Cutting planes from counting electrons and coupling spins: 4 electrons in 6 orbitals of MgBe at 3.65 Å

MgBe, with its nuclei 3.65 Å apart along z. We keep 4 electrons in 6 localized ROHF/cc-pVTZ orbitals of the triplet, and freeze the other 12. Filled in the mean field: 1 = σ(Mg–Be). Half filled: 2 = σ*(Mg–Be), 3 = πx(Mg–Be). Empty: 4 = πx*(Mg–Be), 5 = py(Be), 6 = pz(Be).

H = Σ h_pq E_pq + ½ Σ (pq|rs)(E_pq E_rs − δ_qr E_ps), where E_pq = a_p†a_q + b_p†b_q, and a and b annihilate up and down electrons. Our bounds are for this finite model, defined by these rounded integrals, with h_pq = h_qp, (pq|rs) = (qp|rs) = (rs|pq) and all others zero. All energies are in millihartree.
h11 = −932, h22 = −818, h33 = −731, h44 = −680, h55 = −790, h66 = −792, h12 = 50, h16 = 57, h26 = −15, h34 = 56
(11|11) = 253, (11|22) = 212, (11|33) = 222, (11|44) = 211, (11|55) = 267, (11|66) = 274, (22|22) = 230, (22|33) = 186, (22|44) = 213, (22|55) = 196, (22|66) = 202, (33|33) = 216, (33|44) = 196, (33|55) = 238, (33|66) = 242, (44|44) = 216, (44|55) = 197, (44|66) = 203, (55|55) = 366, (55|66) = 332, (66|66) = 376
(12|12) = 71, (13|13) = 37, (14|14) = 24, (15|15) = 44, (16|16) = 47, (23|23) = 20, (24|24) = 38, (25|25) = 25, (26|26) = 29, (34|34) = 63, (35|35) = 11, (36|36) = 11, (45|45) = 7, (46|46) = 8, (56|56) = 20
(11|12) = −32, (11|16) = −27, (11|26) = 9, (11|34) = −35, (22|12) = 19, (22|16) = −5, (22|26) = 12, (22|34) = 7, (33|12) = −37, (33|16) = −16, (33|26) = 1, (33|34) = −40, (44|12) = 7, (44|16) = −9, (44|26) = 11, (44|34) = 1, (55|12) = −91, (55|16) = −15, (55|26) = −15, (55|34) = −82, (66|12) = −90, (66|16) = −12, (66|26) = −22, (66|34) = −81
(12|16) = 3, (12|26) = 20, (12|34) = 61, (13|14) = −9, (13|23) = −12, (13|24) = 30, (13|36) = −2, (13|46) = 2, (14|23) = 21, (14|24) = 6, (14|36) = 1, (14|46) = 5, (15|25) = −33, (15|56) = −1, (16|26) = −31, (16|34) = 1, (23|24) = 2, (23|46) = 4, (24|36) = 2, (24|46) = 4, (25|56) = −2, (26|34) = 18, (35|45) = −8, (36|46) = −8

How far can a lower bound on the energy E of the lowest triplet be raised by linear inequalities that can be derived by hand, with no new matrix conditions? The variational 2-RDM (two-electron reduced density matrix) lower bound, or bootstrap, is a semidefinite program. Its unknowns are the one- and two-body moments (expectation values), and it minimizes ⟨H⟩ under conditions that the true state meets. The moments that it finds, the minimizer, need not be those of any state. They can be taken real, and averaged over spin rotations and the changes of orbitals' signs that leave H unchanged. For an open shell, averaging over rotations makes the program smaller but the bound weaker. We start with the sum rules ⟨N⟩ = 4, ⟨E_pq N⟩ = 4⟨E_pq⟩ and ⟨S²⟩ = 2, and with ⟨O†O⟩ ≥ 0 for every O that removes two electrons (the P condition), adds two (Q) or moves one (G). At each step we try several further conditions, and keep the cheapest that gains at least half as much as the best.

For orbital 1, say, α1 = a1†a1, β1 = b1†b1, n1 = E11, m1 = 2 − n1, q1 = n1 − 1, S1 is its spin, and s1 and d1 project on single and double occupation. A configuration lists the number of electrons in each orbital. The upper bound comes from a truncated configuration-interaction (CI) trial state, here CI with at most two singly occupied orbitals, at −2288.898. Its main configurations, with their weights rounded down, are 211000 56.4%, 210100 18.8%, 120100 11.9%, 121000 4.9%, 102100 1.0%, 011020 1.0%. We build several such states with the help of full CI, which is affordable here, and pick one with a small error. Full CI also guides the search, by showing how much is left to gain. Numbers are computed in floating point unless they are called proved. Proved bounds are rounded outwards. Unproved energies and gains can be off by 1 in their last digit, as we round them so that they add up. Working uses the printed numbers, an expectation value given without working uses the unrounded moments, and a 0 may be a small number rounded.

Step 1. P, Q and G give −2313.811, which leaves a gap of 24.913. We show a few of the moments, rounded, in units of 10⁻³. We mostly pick ones that differ a lot from the trial state's, or that a test below depends on.
moment | meaning | trial state | minimizer
q2 | excess electrons in σ*(Mg–Be) | 135 | 487
s2 | σ*(Mg–Be) singly occupied | 797 | 455
s3 | πx(Mg–Be) singly occupied | 653 | 313
S1·S3 | spin correlation of σ(Mg–Be) and πx(Mg–Be) | 16 | 65
S1·S5 | spin correlation of σ(Mg–Be) and py(Be) | 0 | 64
S2·S5 | spin correlation of σ*(Mg–Be) and py(Be) | 0 | 70
E43 | an electron from πx(Mg–Be) to πx*(Mg–Be) | 420 | 136
Against the trial state, the minimizer changes the terms of H that move no electrons by −37.41. Among the others, it saves most on moving an electron from πx(Mg–Be) to πx*(Mg–Be) (−14.19), then two electrons from σ(Mg–Be) and σ*(Mg–Be) to πx(Mg–Be) and πx*(Mg–Be) (−7.54), then a pair from σ*(Mg–Be) to πx*(Mg–Be) (−5.89).

To find the numbered tests, we scan thousands of simple inequalities at the minimizer, and pick a few that it breaks, favouring short ones with a large estimated gain.

(1) While σ(Mg–Be) holds one electron, the other orbitals have spin ½ or 3/2, to make 1 in all. Then S1·S = ½(S² + S1² − (S − S1)²) is 1 or −½. So S1·S ≤ s1.
⟨S1·S⟩ = ⟨¾ s1 + S1·S2 + S1·S3 + S1·S4 + S1·S5 + S1·S6⟩ = ¾(249) + 39 + 65 + 36 + 64 + 8 ≈ 399
⟨s1 − S1·S⟩ = 249 − 399 = −150, which is impossible. The trial state gives 0.

(2) Let T = S3 + S4, the spin of πx(Mg–Be) and πx*(Mg–Be), and R = S − T. They must couple to spin 1, so T·S = ½(S² + T² − R²) is 0 if T² = 0, and otherwise has these ranges: T² = ¾, −½ to 1; T² = 2, −1 to 2. So 4 T² − 3 T·S ≥ 0.
⟨T²⟩ = ⟨¾ s3 + ¾ s4 + 2 S3·S4⟩ = ¾(313) + ¾(131) + 2(−13) = 307
⟨T·R⟩ = ⟨S1·S3 + S2·S3 + S3·S5 + S3·S6 + S1·S4 + S2·S4 + S4·S5 + S4·S6⟩ = 65 + 76 + 56 + 11 + 36 + 19 + 24 + 14 = 301
With T·S = T² + T·R, ⟨4 T² − 3 T·S⟩ = ⟨T² − 3 T·R⟩ = 307 − 3(301) = −596, which is impossible. The trial state gives 0.

(3) The spin of σ*(Mg–Be) can couple to py(Be) only while that holds one electron, and S2·S5 is −¾ in a singlet and ¼ in a triplet. So S2·S5 ≤ ¼ s5.
⟨¼ s5 − S2·S5⟩ = ¼(234) − 70 = −11.5, which is impossible. The trial state gives 0.

A triangle inequality says that the probabilities of an occupation pattern on three spin orbitals and of its opposite have a nonnegative sum.
A condition's cost is its number of Lagrange multipliers: one for an equation or inequality, and r(r + 1)/2 for each spin block with r rows, which makes 2034 for P, Q and G. Its gain is the rise in the bound when we add it and solve again.
condition | cost | gain
(1) alone | 1 | 7.166
(2) alone | 1 | 10.852
(3) alone | 1 | 0.821
(1) for every choice of orbitals | 6 | 12.875
(2) for every choice of orbitals | 15 | 13.371
(3) for every choice of orbitals | 30 | 1.514
all triangle inequalities | 440 | 0.298
We keep (2) alone, and the gap falls to 14.061.

Step 2.
moment | meaning | trial state | minimizer
q2 | excess electrons in σ*(Mg–Be) | 135 | 368
s2 | σ*(Mg–Be) singly occupied | 797 | 597
m1q2 | holes in σ(Mg–Be) times excess electrons in σ*(Mg–Be) | 136 | −76
q2n4 | excess electrons in σ*(Mg–Be) times electrons in πx*(Mg–Be) | 98 | −89
E43 | an electron from πx(Mg–Be) to πx*(Mg–Be) | 420 | 45

(4) X = q2 + n4, the electrons in σ*(Mg–Be) and πx*(Mg–Be) less 1, takes integer values, so X² ≥ X.
⟨X⟩ = ⟨q2 + n4⟩ = 368 + 266 = 634
⟨X²⟩ = ⟨1 + n4 − s2 + 2 d4 + 2 q2n4⟩ = 1000 + 266 − 597 + 2(15) + 2(−89) = 521
⟨½X(X − 1)⟩ = ½(521) − ½(634) = −56.5, which is impossible. The trial state gives 138. Mixing in 56.5/194.5 ≈ 29% of the trial state would repair it, so alone it can close at most that much of the gap.

(5) An orbital that is empty or doubly occupied acts as a spin ½ (Anderson's pseudospin), which adding a pair flips. W = ¼[(n1 − 1)(n2 − 1) + (E12² + E21²)] is a product of the pseudospins of σ(Mg–Be) and σ*(Mg–Be). It is ¼ or −¾ if neither is singly occupied, and otherwise 0. So W ≤ ¼(1 − s2).
⟨¼(1 − s2) − W⟩ = ⟨¼ − ¼ q2 − ¼ s2 + ¼ m1q2 − ½ E21²⟩ = 250 − ¼(368) − ¼(597) + ¼(−76) − ½(37) = −28.75, which is impossible. The trial state gives 51. So alone it can close at most 28.75/79.75 ≈ 36% of the gap.

(6) X = α2 + β2 + α4 + α6 − 1 takes integer values, so X(X − 1) ≥ 0.
⟨½X(X − 1)⟩ = ⟨1 − α2 − β2 − α4 − α6 + α2β2 + α2α4 + β2α4 + α2α6 + β2α6 + α4α6⟩ = 1000 − 684 − 684 − 133 − 40 + 386 + 47 + 42 + 16 + 10 + 4 = −36, which is impossible. The trial state gives 78. So alone it can close at most 36/114 ≈ 32% of the gap.

condition | cost | gain
(4) alone | 1 | 0.221
(5) alone | 1 | 0.746
(6) alone | 1 | 0.246
(1) alone | 1 | 0.639
(1) for every choice of orbitals | 6 | 2.647
(4) for every choice of orbitals | 15 | 0.221
(5) for every choice of orbitals | 30 | 0.749
(6) for every choice of orbitals | 60 | 0.272
The last addition has cut the gain of (1) from 7.166 to 0.639. We keep (1) for every choice of orbitals, and the gap falls to 11.414.

Step 3. The unit is now 10⁻⁴.
moment | meaning | trial state | minimizer
m1q2 | holes in σ(Mg–Be) times excess electrons in σ*(Mg–Be) | 1362 | −15
q3n4 | excess electrons in πx(Mg–Be) times electrons in πx*(Mg–Be) | −3124 | −1413
S2·S5 | spin correlation of σ*(Mg–Be) and py(Be) | 0 | 84
S2·S6 | spin correlation of σ*(Mg–Be) and pz(Be) | 0 | 73
E31E42 | electrons from σ(Mg–Be) to πx(Mg–Be) and from σ*(Mg–Be) to πx*(Mg–Be) | −1029 | −2074

(7) The spin of σ*(Mg–Be) can couple to pz(Be) only while that holds one electron. So S2·S6 ≤ ¼ s6.
⟨¼ s6 − S2·S6⟩ = ¼(128) − 73 = −41, which is impossible. The trial state gives 3.7.

(8) W = S3·S5 − 3 S2·S5 vanishes unless py(Be) has an unpaired electron. If only orbital 3 has one too, W ≥ −¾, and if only 2 has, W ≥ −¾. If both have, W is −½ in the quartet and ½ ± ½√13 in the doublets. So, rounding down, W ≥ −(11/8) s5.
⟨(11/8) s5 + S3·S5 − 3 S2·S5⟩ = (11/8)(15) + (−54) − 3(84) ≈ −285, which is impossible. The trial state gives 0.

condition | cost | gain
(7) alone | 1 | 0.026
(8) alone | 1 | 0.155
(5) alone | 1 | 0.136
(7) for every choice of orbitals | 30 | 0.284
(5) for every choice of orbitals | 30 | 0.137
(8) for every choice of orbitals | 120 | 0.199
all triangle inequalities | 440 | 0.100
We keep (8) alone, and the gap falls to 11.259.

One more scan finds no promising inequality that differs much from the earlier tests, so we stop.

Erdahl's T1 condition is ⟨O†O + OO†⟩ ≥ 0 for any sum O of products of three annihilators. The three-body terms cancel. T2 is like T1, but for products of a creator followed by two annihilators. T2′ extends T2 by letting each of its two squares add its own single annihilators, on any of the same orbitals, to O.
These three additions cost 8, and close 55% of the gap. Leaving out each addition in turn would lose 0.763, 2.802 and 0.155. For comparison, P, Q and G would leave 20.180 with all of T1 at a cost of 2695, or 15.532 with all of T2′ at a cost of 30201. On top of all of T2′, our inequalities would still gain 10.180, so it doesn't imply them all.

For the member of the multiplet with Sz = S, which S₊ annihilates, instead of the average over rotations, P, Q and G alone would cost 5772 and leave an energy gap of 1.332.

For the conditions that we kept, the Lagrange multipliers write H as a constant plus terms with nonnegative expectation values (a sum-of-squares certificate, too long to print). Rounding them and the trial state, checking in exact arithmetic and rounding the result outwards proves −2300.158 ≤ E ≤ −2288.898.
Evaluating the certificate in the trial state shows where the remaining gap is, rounded so as to add up: 3.340 in P, 2.493 in Q and 5.426 in G. The other conditions have under 0.001 each. Full CI gives −2289.939, so 1.041 of the gap is the trial state's own error.